Bottom of the lowest band, from local energies, in a body-centred tetragonal lattice with space group I4₁/amd

A particle in the infinite continuum has H = −∇² + V, where

V = −C₁ + C₂
C₁ = cos x cos z − sin y sin z
C₂ = cos x cos 3z + sin y sin 3z

The coordinates are the phases bᵢ·r of the conventional cell's reciprocal basis, so ∇² = ∂x² + ∂y² + 0.25∂z², with energies in units of ħ²b₁²/2m. Reciprocal vectors G = (h, j, l) have integer entries with h + j + l even, and |G|² = h² + j² + 0.25l². Bound the least energy E₀, which is measured from V's mean.

Bounds and percentage ranges are rounded outwards (lower limits down, upper ones up). Percentages come from the printed numbers.

Term by term V ≥ −(1×2 + 1×2) = −4, and subdividing the cell proves V ≥ v = −2.83. To improve on E₀ ≥ −2.83, write H = (∇ + ∇S)†·(∇ + ∇S) + ε, with S real and periodic. Here ε = V + ∇²S − |∇S|² is the local energy of exp(−S). The first term is nonnegative and annihilates exp(−S), so min ε ≤ E₀ ≤ max ε (Barta).

Build S from C₁ and C₂. Each symmetrized wave C below has −∇²C = tC, so its coefficient in ∇Cᵢ·∇Cⱼ is that in CᵢCⱼ times (tᵢ + tⱼ − t)/2.

wave | t | size at most
C₁ | 1.25 | 2
C₂ | 3.25 | 2
C₃ = cos x sin y sin 2z | 3 | 1
C₄ = cos 2x − cos 2y | 4 | 2
C₅ = cos 4z | 4 | 1
C₆ = cos 2x cos 2z + cos 2y cos 2z | 5 | 2
C₇ = cos 2x cos 4z − cos 2y cos 4z | 8 | 2
C₈ = cos x sin y sin 6z | 11 | 1
C₉ = cos 2x cos 6z + cos 2y cos 6z | 13 | 2

C₁² = 1/2 − C₃ + (1/4) C₄ + (1/4) C₆, so |∇C₁|² = 5/8 + (1/4) C₃ − (3/16) C₄ − (5/16) C₆
C₁C₂ = C₃ + (1/2) C₅ + (1/4) C₆ + (1/4) C₇, so ∇C₁·∇C₂ = (3/4) C₃ + (1/8) C₅ − (1/16) C₆ − (7/16) C₇
C₂² = 1/2 + (1/4) C₄ + C₈ + (1/4) C₉, so |∇C₂|² = 13/8 + (5/16) C₄ − (9/4) C₈ − (13/16) C₉

For S = s₁C₁ + s₂C₂, ε has mean −0.625 s₁² − 1.625 s₂², and its terms include C₁ times −1 − 1.25 s₁ and C₂ times 1 − 3.25 s₂.

The coefficients −0.8 and 4/13 would make ∇²S cancel V. Tuned for a term-by-term estimate, S = −0.55 C₁ + 0.3 C₂ gives
ε = −0.3353125 − 0.3125 C₁ + 0.025 C₂ + 0.171875 C₃ + 0.02859375 C₄ + 0.04125 C₅ + 0.07390625 C₆ − 0.144375 C₇ + 0.2025 C₈ + 0.073125 C₉.
The waves add up to at most 1.7307 in size, so E₀ ≥ −2.067.

Tuned for the true minimum, S = −0.61 C₁ + 0.25 C₂ gives
ε = −0.334125 − 0.2375 C₁ + 0.1875 C₂ + 0.135725 C₃ + 0.0502375 C₄ + 0.038125 C₅ + 0.09721875 C₆ − 0.1334375 C₇ + 0.140625 C₈ + 0.05078125 C₉.
Subdivision proves −0.862 ≤ ε ≤ 0.61 everywhere.

Since min ε is concave in S, it can be maximized numerically, and then proved by subdivision. The listed waves join S in order of their terms' sizes in the last ε above. The shortfall is measured from the upper end of −0.5498 ≤ E₀ ≤ −0.5497, which Ritz's method and a Schur complement give in 690 fully symmetric functions (the ground state is positive, so it has that symmetry).

waves in S | rounded coefficients of C₁, C₂ | E₀ ≥ | relative shortfall | time
C₁ and C₂ | −0.60, 0.25 | −0.860 | 56% | 0.2 s
+ C₆, C₇ | −0.71, 0.27 | −0.707 | 29% | 3.4 s
+ C₃, C₈, C₉ | −0.64, 0.30 | −0.665 | 21% | 5.6 s
+ C₄, C₅ | −0.73, 0.29 | −0.629 | 14% | 0.8 s

The dual of the first row minimizes the energy over densities subject only to the uncertainty relation ⟨−∇²⟩ ≥ (25/64) ⟨C₁⟩²/⟨5/8 + (1/4) C₃ − (3/16) C₄ − (5/16) C₆⟩ and those for other mixtures of C₁ and C₂. These means are uncertified:

mean of | relaxed density | ground state
C₁ | 0.84 | 0.70
C₂ | −0.55 | −0.37
−∇² | 0.54 | 0.52

Second-order perturbation theory gives −1²×(1/2)/1.25 − 1²×(1/2)/3.25 ≈ −0.55385, which is provably too low, by 0.73% to 0.76% of |E₀|.